Excited levels of the Cornell potential for bottomonium, bounded by tangent power laws

In the continuum in three dimensions, H = −0.2∇² + V(r), in GeV and GeV⁻¹, for two quarks of mass 5, with V(r) = −0.6/r + 0.2r. A level (n,ℓ) has n radial nodes and angular momentum ℓ. Bound (0,5), (1,4), (2,2), (3,1), (0,6), (1,5), (0,8), (6,0) and (0,20), with errors relative to each level's kinetic energy.

Bounds are rounded outwards (lower ones down, upper ones up). Errors and gaps come from the printed numbers.

Here V′ = 0.6/r² + 0.2 is positive, and V″ = −1.2/r³. If V is a convex function of h(r), each tangent c + a h lies below V and bounds every level from below, by min–max. Concavity gives upper bounds. Any contact radius t is valid. The tables round the best t, and give the tangent's a and c, the level in the potential a h, and the bound that results. Errors are measured from the middle of the node count's intervals, in the last table.

For h = −1/r, rV″ + 2V′ = 0.4 is positive, so V is convex in h. Then a = 0.6 + 0.2t² and c = 0.4t. The Coulomb levels give E ≥ c − 1.25a²/N², with N = n + ℓ + 1. This is best where t³V′ = 0.6t + 0.2t³ equals 0.4N².
level | N | t | a | c | level of a h | lower | error
(0,5) | 6 | 3.9 | 3.642 | 1.5600 | −0.4606 | 1.099 | 10%
(1,4) | 6 | 3.9 | 3.642 | 1.5600 | −0.4606 | 1.099 | 28%
(2,2) | 5 | 3.4 | 2.912 | 1.3600 | −0.4240 | 0.936 | 49%
(3,1) | 5 | 3.4 | 2.912 | 1.3600 | −0.4240 | 0.936 | 62%
(0,6) | 7 | 4.4 | 4.472 | 1.7600 | −0.5102 | 1.249 | 9.2%
(1,5) | 7 | 4.4 | 4.472 | 1.7600 | −0.5102 | 1.249 | 25%
(0,8) | 9 | 5.3 | 6.218 | 2.1200 | −0.5967 | 1.523 | 7.4%
(6,0) | 7 | 4.4 | 4.472 | 1.7600 | −0.5102 | 1.249 | 78%
(0,20) | 21 | 9.5 | 18.65 | 3.8000 | −0.9859 | 2.814 | 3.4%

For h = r², rV″ − V′ = −1.8/r² − 0.2 is negative, so V is concave in h. Then a = 0.3/t³ + 0.1/t and c = 0.1t − 0.9/t. The oscillator gives E ≤ c + M√(0.2a), with M = 4n + 2ℓ + 3. This is best where t³V′ = 0.6t + 0.2t³ equals 0.1M².
level | M | t | a | c | level of a h | upper | error
(0,5) | 13 | 4.2 | 0.02786 | 0.2057 | 0.9704 | 1.177 | 5.8%
(1,4) | 15 | 4.6 | 0.024821 | 0.2643 | 1.0569 | 1.322 | 14%
(2,2) | 15 | 4.6 | 0.024821 | 0.2643 | 1.0569 | 1.322 | 25%
(3,1) | 17 | 5.1 | 0.021869 | 0.3335 | 1.1243 | 1.458 | 31%
(0,6) | 15 | 4.6 | 0.024821 | 0.2643 | 1.0569 | 1.322 | 4.8%
(1,5) | 17 | 5.1 | 0.021869 | 0.3335 | 1.1243 | 1.458 | 12%
(0,8) | 19 | 5.5 | 0.019985 | 0.3864 | 1.2012 | 1.588 | 3.5%
(6,0) | 27 | 7 | 0.015160 | 0.5714 | 1.4867 | 2.059 | 33%
(0,20) | 43 | 9.6 | 0.010756 | 0.8663 | 1.9944 | 2.861 | 1.4%

For h = r, V″ = −1.2/r³ is negative, so V is concave in h. Then a = 0.6/t² + 0.2 and c = −1.2/t. By scaling, E ≤ c + 0.2ε(5a)^(2/3), where ε is a node-count bound for −∇² + r.
level | ε | t | a | c | level of a h | upper | error
(0,5) | 6.4931 | 4.1 | 0.235693 | −0.29268 | 1.44886 | 1.1562 | 1.5%
(1,4) | 6.9993 | 4.5 | 0.22963 | −0.2667 | 1.5349 | 1.269 | 4.3%
(2,2) | 6.8689 | 4.4 | 0.23099 | −0.2727 | 1.5123 | 1.240 | 9.5%
(3,1) | 7.4057 | 4.7 | 0.22716 | −0.2553 | 1.6124 | 1.358 | 13%
(0,6) | 7.156 | 4.6 | 0.228355 | −0.26087 | 1.56346 | 1.3026 | 1.1%
(1,5) | 7.637 | 4.9 | 0.22499 | −0.2449 | 1.6521 | 1.408 | 3.1%
(0,8) | 8.3982 | 5.4 | 0.220576 | −0.22222 | 1.79295 | 1.5708 | 0.62%
(6,0) | 10.041 | 6.5 | 0.21420 | −0.1846 | 2.1022 | 1.918 | 13%
(0,20) | 14.553 | 9.6 | 0.2065104 | −0.12500 | 2.97343 | 2.8485 | 0.11%

A validated node count gives the true levels. They are shown with the gap between the best bounds above, the uncertified kinetic energy and mean radius, and the local power 1 + rV″/V′ there:
level | E between | envelope gap | ⟨T⟩ | ⟨r⟩ | power
(0,5) | 1.14884 and 1.14885 | 12% | 0.486 | 4.09 | 0.70
(1,4) | 1.2467 and 1.2468 | 33% | 0.521 | 4.42 | 0.73
(2,2) | 1.1902 and 1.1903 | 58% | 0.524 | 4.29 | 0.72
(3,1) | 1.2840 and 1.2841 | 75% | 0.565 | 4.62 | 0.75
(0,6) | 1.29696 and 1.29697 | 10% | 0.524 | 4.55 | 0.75
(1,5) | 1.3907 and 1.3908 | 29% | 0.557 | 4.87 | 0.78
(0,8) | 1.56708 and 1.56709 | 8.0% | 0.599 | 5.41 | 0.81
(6,0) | 1.8202 and 1.8203 | 91% | 0.734 | 6.39 | 0.86
(0,20) | 2.84737 and 2.84738 | 3.5% | 0.991 | 9.60 | 0.94

Of the eight steps between these levels in order of energy, the envelopes prove (1,5) < (0,8) and (6,0) < (0,20). Convexity in −1/r itself (Baumgartner–Grosse–Martin) puts (1,4) above (0,5), (3,1) above (2,2) and (1,5) above (0,6), in fact by 0.098, 0.094 and 0.094. Concavity in r² puts (2,2) below (1,4) and (1,4) below (0,6), in fact by 0.057 and 0.050.